Completing the square for HeH₅⁶⁺ as a centred square pyramid

Nucleus 1 (charge 1) is at (0,0,0); nuclei 2–5 (charge 1) are at height z = 0, 0.8 from the z axis, at azimuths 0°, 90°, 180° and 270°; nucleus 6 (charge 2) is at (0,0,0.96). They are held fixed. An electron in ℝ³, at distances r₁, …, r₆ from them, has H = −½Δ − 1/r₁ − … − 1/r₅ − 2/r₆ in atomic units. We bound its ground energy E from below by an inequality that holds point by point.

Bounds are rounded outwards (lower ones down, upper ones up). Gaps, and the percentages of them closed, come from the printed numbers.

For any real vector field F, ‖∇ψ + Fψ‖² ≥ 0 shows that E is at least the infimum of W = V + ½div F − ½|F|², V being H's potential. With unit vectors uᵢ pointing away from the nuclei, div uᵢ = 2/rᵢ. So F = u₁ + u₂ + u₃ + u₄ + u₅ + 2u₆ cancels V exactly, but reaches |F| = 7 far away and proves only E ≥ −24.5.

The point group C₄v makes the sites within {2–5} equivalent. The distances are
site | to 1 | to 2 | to 3 | to 4 | to 5 | to 6
1 | 0 | 0.8 | 0.8 | 0.8 | 0.8 | 0.96
2 | 0.8 | 0 | 1.13 | 1.6 | 1.13 | 1.25
6 | 0.96 | 1.25 | 1.25 | 1.25 | 1.25 | 0

Keep those cusps but let F = Σ fᵢuᵢ weaken with tᵢ = rᵢ/(rᵢ + 1). Then V + ½div F = Σ [(fᵢ − Zᵢ)/rᵢ + ½uᵢ·∇fᵢ], Zᵢ being the charges. Tuning the coefficients, and then searching among round ones nearby, gives
f₁ = 1 − 1.1t₁ + 0.5t₁² + 2t₁(t₂+t₃+t₄+t₅) + 3.4t₁t₆,
f₂ = 1 − 2.3t₂ − 4.3t₂² + 1.3t₂t₁ + 0.7t₂(t₃+t₅) + 0.2t₂t₄ + 0.6t₂t₆,
f₆ = 2 − 1.6t₆ − 3.8t₆² + 2.2t₆t₁ + 0.3t₆(t₂+t₃+t₄+t₅),
and the others by symmetry. Far away every t is 1, so Σ fᵢ = 11.8 + 4×(−2.1) + 0 = 3.4 and W = −5.78. At some nearer points, in floating point, with W from the two rounded columns before it:
point | all tᵢ | all fᵢ | V + ½div F | ½F² | W
centroid | 0.14 0.45 0.45 0.45 0.45 0.44 | 1.56 −0.38 −0.38 −0.38 −0.38 0.91 | −7.050 | 0.062 | −7.112
midway 1–2 | 0.29 0.29 0.47 0.55 0.47 0.51 | 2.24 0.41 −0.41 −0.77 −0.41 0.79 | −6.065 | 0.764 | −6.829
midway 1–6 | 0.32 0.48 0.48 0.48 0.48 0.32 | 2.31 −0.44 −0.44 −0.44 −0.44 1.50 | −6.920 | 0.005 | −6.925
midway 2–3 | 0.36 0.36 0.36 0.56 0.56 0.53 | 2.64 0.16 0.16 −0.79 −0.79 0.81 | −5.481 | 1.603 | −7.084
midway 2–6 | 0.38 0.38 0.50 0.56 0.50 0.38 | 2.66 0.08 −0.50 −0.81 −0.50 1.37 | −6.017 | 1.002 | −7.019
At a nucleus W stays finite, but can depend on the direction of approach: −6.93 ± 0.03 at 1, −5.77 ± 0.83 at 2 and −6.59 ± 0.48 at 6. The lowest value that a search finds is −7.182, at the distances 0.34, 0.87, 0.87, 0.87, 0.87, 1.3 from the nuclei. Points prove nothing between them, so interval arithmetic covers space, up to symmetry, with about 100000 boxes, and proves W ≥ −7.19 in all of them and beyond. Hence E ≥ −7.19.

W is concave in the coefficients, so tuning them is a convex problem. The proved floors below come from unrounded coefficients, tuned with a penalty on their size and a margin far away to spare boxes; the last column is the optimum without those, on sample points and uncertified. If ten million boxes give no proof, the penalty is raised, and the table counts only the last try. Gaps are measured from the top of −6.9860 ≤ E ≤ −6.9829, which 16 Sturmian shells give in 1.8 s.
terms in fᵢ | coefficients | E ≥ | gap/(−E) | boxes | time | optimum
tᵢ | 3 | −10.3 | 48% | 2000 | 0.5 s | −10.2
up to tᵢ² | 6 | −9.23 | 32% | 10000 | 0.6 s | −9.16
up to tᵢ⁴ | 12 | −7.79 | 12% | 2000000 | 6.3 s | −7.71
up to tᵢ², tᵢtⱼ | 14 | −7.11 | 1.8% | 1000000 | 8.5 s | −7.10
up to tᵢ³, tᵢtⱼ | 17 | −7.083 | 1.4% | 5000000 | 41 s | −7.078
up to tᵢ⁴, tᵢtⱼ, tᵢ²tⱼ, tᵢtⱼ² | 36 | −7.038 | 0.79% | 9000000 | 69 s | −7.007

From the optimum −9.16, two more powers of tᵢ close 67% of the gap, and the products tᵢtⱼ instead close 95%. Leaving out one product and its symmetric partners lowers the optimum −7.10 to −7.21 for t₁t₆ (0.96 apart), −7.16 for t₁t₂ (0.8 apart) and −7.15 for t₂t₆ (1.25 apart), but widens the fourth row's optimal gap by under a fifth for t₂t₃ (1.13 apart) or t₂t₄ (1.6 apart).